Rydberg blockade on an 8-site patch of the square lattice, at detuning Δ = 0.5

8 atoms sit on a square grid of spacing 1:
  1  2  3  4
  5  6  7  8
A radius of 1.2 blockades 10 pairs: 1–2, 1–5, 2–3, 2–6, 3–4, 3–7, 4–8, 5–6, 6–7, 7–8. No such pair may be doubly excited. In units of half the Rabi frequency, H = −Σ σˣᵢ − Δk on the allowed configurations, where k counts excited atoms and Δ = 0.5. Bound the lowest energy E₀.

Bounds, including those on Hψ/ψ, ⟨k⟩ and the cliques' levels, are rounded outwards (lower ones down, upper ones up). Widths come from the printed bounds.

Keeping the blockade only inside the cliques {1,5}, {2,3}, {4,8}, {6,7} enlarges the space, which can only lower the energy. Each clique is then a superatom whose drive grows as √size, with lowest level −(0.5 + √(0.25 + 4×2))/2 > −1.687, so E₀ ≥ −4×1.687 = −6.748.

Off-diagonal elements are ≤ 0, so E₀ ≥ min Hψ/ψ for any ψ > 0 (Barta). The N(k) configurations with k excitations leave at most F(k) atoms free to be excited. Take ψ = 0.84ᵏ. Then Hψ/ψ (last column) is lowest for an excited set that leaves the most free:
k | N | such a set | its free atoms | F | −k/0.84 − 0.5k − 0.84F ≥
0 | 1 | {} | {1…8} | 8 | −6.72
1 | 8 | {1} | {3,4,6,7,8} | 5 | −5.9
2 | 18 | {1,6} | {3,4,8} | 3 | −5.91
3 | 12 | {1,3,6} | {8} | 1 | −5.92
4 | 2 | {1,3,6,8} | {} | 0 | −6.77
So this ψ gives E₀ ≥ −6.77. From above, ψ = 0.8ᵏ weights the rows by N×0.64ᵏ ≈ 1, 5.12, 7.37, 3.15, 0.336. The unrounded weights give ⟨k⟩ ≥ 1.805, so E₀ ≤ −(0.5 + 2/0.8)⟨k⟩ ≤ −5.41.

Now let ψ be any function of k. Barta gives E₀ ≥ −5.99 if every ratio r(k) = ψ(k+1)/ψ(k) has F(k)r(k) ≤ 5.99 − 0.5k − k/r(k−1). Rounding each down:
  r(0) = 5.99/8 → 0.7487
  r(1) = (5.99 − 0.5 − 1/0.7487)/5 → 0.8308
  r(2) = (5.99 − 1 − 2/0.8308)/3 → 0.8608
  r(3) = (5.99 − 1.5 − 3/0.8608)/1 → 1.0048
and finally 5.99 − 2 − 4/1.0048 ≈ 0.0091 ≥ 0. This is a tridiagonal eigenproblem with squared off-diagonals (k+1)F(k) = 8, 10, 9, 4. Rayleigh's upper bound replaces F(k) by its mean (k+1)N(k+1)/N(k), giving 8, 2²×18/8 ≈ 9.00, 3²×12/18 ≈ 6.00, 4²×2/12 ≈ 2.67.

Barta's and Rayleigh's bounds, each optimized separately, with parameters counted after symmetry and widths relative to the 3.5332 that driving provably gains below −2:
  ψ(k), from the two tridiagonal eigenvalues (4 parameters): [−5.9892, −5.4587], 15%
  a factor per excited atom (2 parameters): [−6.7446, −5.4189], 38%
  × a function of k (5 parameters): [−5.9892, −5.4598], 15%
  × a factor per free atom (7 parameters): [−5.6443, −5.5225], 3.4%
  × pair factors at distance 2 in the blockade graph (9 parameters): [−5.6202, −5.5250], 2.7%
  eigenvector (all 41 configurations): [−5.5333, −5.5332]

Elsewhere ψ(k) gives [−1.73, −1.69] at Δ = −4, [−5.04, −4.61] at Δ = 0, [−9.99, −9.39] at Δ = 2 and [−80.21, −80.13] at Δ = 20. For large Δ the ends approach −4Δ − 4/Δ and −4Δ − 2.67/Δ.